Weighted clusters for a compass–Heisenberg-type model on the line graph of the sodalite net, K = (1, 1), J = 0.3

Spins 1/2 with Pauli matrices σ = (X, Y, Z) sit on the infinite line graph of the sodalite net (a site on each of its bonds, with two sites joined if those bonds meet). Its 3D cell has twelve sites (A1 to A12), and A4(1,0,0) is A4 shifted by (1,0,0) cells. Each cell's 36 bonds form two symmetry classes:
class 1, K₁ = 1: x-bonds A1–A3, A1–A4(1,0,0), A2–A8, A2–A10, A3–A4, A5–A11, A5–A12(1,0,1), A6–A7, A6–A9, A7–A9(0,0,1), A8–A10(0,−1,0), A11–A12(0,−1,0); y-bonds A1–A2, A1–A5(0,0,−1), A2–A5, A3–A9, A3–A10, A4–A6, A4–A12, A6–A12(0,−1,0), A7–A8(−1,0,0), A7–A11, A8–A11, A9–A10(−1,−1,−1) (making a connected net)
class 2, K₂ = 1: z-bonds A1–A10, A1–A12(1,0,0), A2–A3, A2–A11, A3–A6, A4–A5(−1,0,−1), A4–A9, A5–A8, A6–A11, A7–A10(−1,−1,0), A7–A12(0,−1,0), A8–A9(1,0,1) (making squares)
H = Σ K σᵞᵢσᵞⱼ + J Σ σᵢ·σⱼ counts each bond once, with J = 0.3. Here γ is the bond's own axis. Bound the ground-state energy per site, e.

Bounds are rounded outwards (lower ones down, upper ones up). Gaps and percentages come from the printed numbers.

Let k₁, k₂ be the means of ⟨σᵞσᵞ⟩ over each class and c₁, c₂ those of ⟨σ·σ⟩ over each class. Then e = 2k₁ + k₂ + 0.6 c₁ + 0.3 c₂. A symmetry that permutes the bonds' axes permutes X, Y and Z with them, by a rotation that includes time reversal if the permutation is odd. One bond is diagonal in Bell states, with levels −1.9, −0.7, 1.3, 1.3. Term by term, e ≥ −3 × 1.9 = −5.7000.

Any state bounds e from above. These repeat a unit along the given cell vectors, perhaps with commuting or disjoint gates on top, so that interval arithmetic can evaluate them on the infinite lattice.
optimized unit | repeated by | e ≤
twelve unentangled spins | (1,0,0) (0,1,0) (0,0,1) | −1.3 + 10⁻⁶
twelve spins with 36 commuting gates exp(−iθSᶻSᶻ), one a bond, in local axes | (1,0,0) (0,1,0) (0,0,1) | −1.6463
two 12-site clusters | (1,1,2) (1,0,0) (0,1,0) | −1.5617
two 12-site clusters joined by four 4-site gates | (1,1,2) (1,0,0) (0,1,0) | −1.6779

For Anderson's cluster bound, spread one cell's total couplings, 24 for k₁, 12 for k₂, 7.2 for c₁ and 3.6 for c₂, over the matching terms in a cluster, to make an operator W. Averaged over its symmetry copies, ⟨W⟩ = 12e in the ground state, so e ≥ λ/12 for its lowest eigenvalue λ. The weights can be tuned, and other terms added with weights that cancel over equivalent places, since neither changes that average. These are six of 48 clusters tried with tuned weights, each the best trade-off of bound and simplicity in its size range, except III, picked as a weaker contrast:
I, A1 with four of its six neighbours: A1, A10, A2, A3, A4(1,0,0)
II, A1 with its six neighbours: A1, A10, A12(1,0,0), A2, A3, A4(1,0,0), A5(0,0,−1)
III, a class-2 bond with six of its eight neighbours: A1, A10, A12(1,0,0), A7(1,1,0), A4(1,0,0), A5(0,0,−1), A8(0,1,0), A9(1,1,1)
IV, A1 with its six neighbours and two further sites: A1, A10, A2, A3, A12(1,0,0), A4(1,0,0), A5(0,0,−1), A7(1,1,0), A6(1,1,0)
V, a triangle with seven of its ten neighbours and one further site: A1, A2, A10, A3, A12(1,0,0), A7(1,1,0), A11(1,1,0), A4(1,0,0), A9(1,1,1), A5(0,0,−1), A8(0,1,0)
VI, a class-2 square with its eight neighbours: A1, A10, A7(1,1,0), A12(1,0,0), A2, A3, A4(1,0,0), A5(0,0,−1), A8(0,1,0), A6(1,1,0), A11(1,1,0), A9(1,1,1)

The table has certified lower bounds on e, with the number of free weights in brackets. The gap is from a row's best bound to the best trial state's energy, relative to that energy's magnitude, 1.6779.
cluster | sites | bonds by class | equal weights | tuned weights | added pair terms | added four-site terms | gap | seconds
I | 5 | 5+2 | −2.4435 | −2.2804 (10) | −2.2367 (22) | −2.2342 (36) | 33% | 0.2
II | 7 | 8+4 | −2.0409 | −1.9892 (4) | −1.9892 (7) | −1.9882 (11) | 18% | 0.3
III | 8 | 8+6 | −2.4638 | −2.2702 (4) | −2.2702 (6) | −2.2604 (9) | 35% | 0.9
IV | 9 | 10+6 | −2.1231 | −1.9666 (28) | −1.9474 (103) | not run | 16% | 10
V | 11 | 14+7 | −1.9948 | −1.9230 (20) | −1.9176 (77) | not run | 14% | 16
VI | 12 | 16+8 | −1.9889 | −1.9085 (2) | −1.9085 (3) | not run | 14% | 2
On VI, tuned weights close 26% of the gap from −1.9889 and added pair terms none. The 7 sites of II beat the 8 of III by 0.2722.

Number the sites of VI from 1 to 12. Each row's terms share its weight evenly.
for | terms | equal weight | mean in a ground state of that W | tuned weight
k₁ | 1–5, 1–6, 1–7, 1–8, 2–5, 2–6, 2–9, 2–12, 3–9, 3–10, 3–11, 3–12, 4–7, 4–8, 4–10, 4–11 | 24 | −0.340 | 24
k₂ | 1–2, 1–4, 2–3, 3–4 | 6 | −0.589 | 9.8
k₂ | 5–6, 7–8, 9–12, 10–11 | 6 | −0.814 | 2.2
c₁ | 1–5, 1–6, 1–7, 1–8, 2–5, 2–6, 2–9, 2–12, 3–9, 3–10, 3–11, 3–12, 4–7, 4–8, 4–10, 4–11 | 7.2 | 0.044 | 7.2
c₂ | 1–2, 1–4, 2–3, 3–4 | 1.8 | −1.624 | 2.3
c₂ | 5–6, 7–8, 9–12, 10–11 | 1.8 | −2.604 | 1.3
Equal weights let c₂ be −2.604 on 5–6 but −1.624 on the equivalent 1–2. Tuning gives these two terms the weights 0.33 and 0.58, and both means become −0.448 in a mixture of the tuned W's lowest states. With these rounded weights, interval Cholesky factorization proves W ≥ −22.9015, so e ≥ −1.9085.

So −1.9085 ≤ e ≤ −1.6779, which is 0.3779 to 0.6085 below the unentangled state's −1.3. Diagonalizing 12 sites with periods (1,0,0) (0,1,0) (0,0,1) gives an uncertified −1.6563, which the upper bound rules out for the infinite lattice.
uncertified mean | optimum of cluster VI | best trial state | difference × coefficient in e
k₁ | −0.4667 | −0.2349 | 0.4636
k₂ | −0.4362 | −0.7418 | −0.3056
c₁ | −0.6743 | −0.2641 | 0.2461
c₂ | −0.4475 | −1.0266 | −0.1737
The last column adds up to 0.2304, which differs from cluster VI's gap of 0.2306 owing to rounding.

Retuning cluster V, without added terms, at other values of J gives these bounds, beside its uncertified means:
J | e ≥ | k₁ | k₂ | c₁ | c₂
−0.3 | −1.1192 | −0.44 | −0.38 | −0.09 | −0.32
−0.1 | −1.2967 | −0.48 | −0.46 | −0.38 | −0.44
0.1 | −1.5806 | −0.48 | −0.46 | −0.56 | −0.48
0.5 | −2.2995 | −0.46 | −0.41 | −0.75 | −0.43
0.7 | −2.6965 | −0.45 | −0.39 | −0.79 | −0.44
1.1 | −3.5245 | −0.42 | −0.36 | −0.81 | −0.48
Used as a trial state at another J, the original ground state has energy e + (2c₁ + c₂)(J − 0.3), which can't be below that row's bound. Since e ≤ −1.6779, J = 1.1 gives 2c₁ + c₂ ≥ (−3.5245 + 1.6779)/0.8 ≥ −2.309 and J = −0.1 gives 2c₁ + c₂ ≤ (−1.2967 + 1.6779)/(−0.4) ≤ −0.953.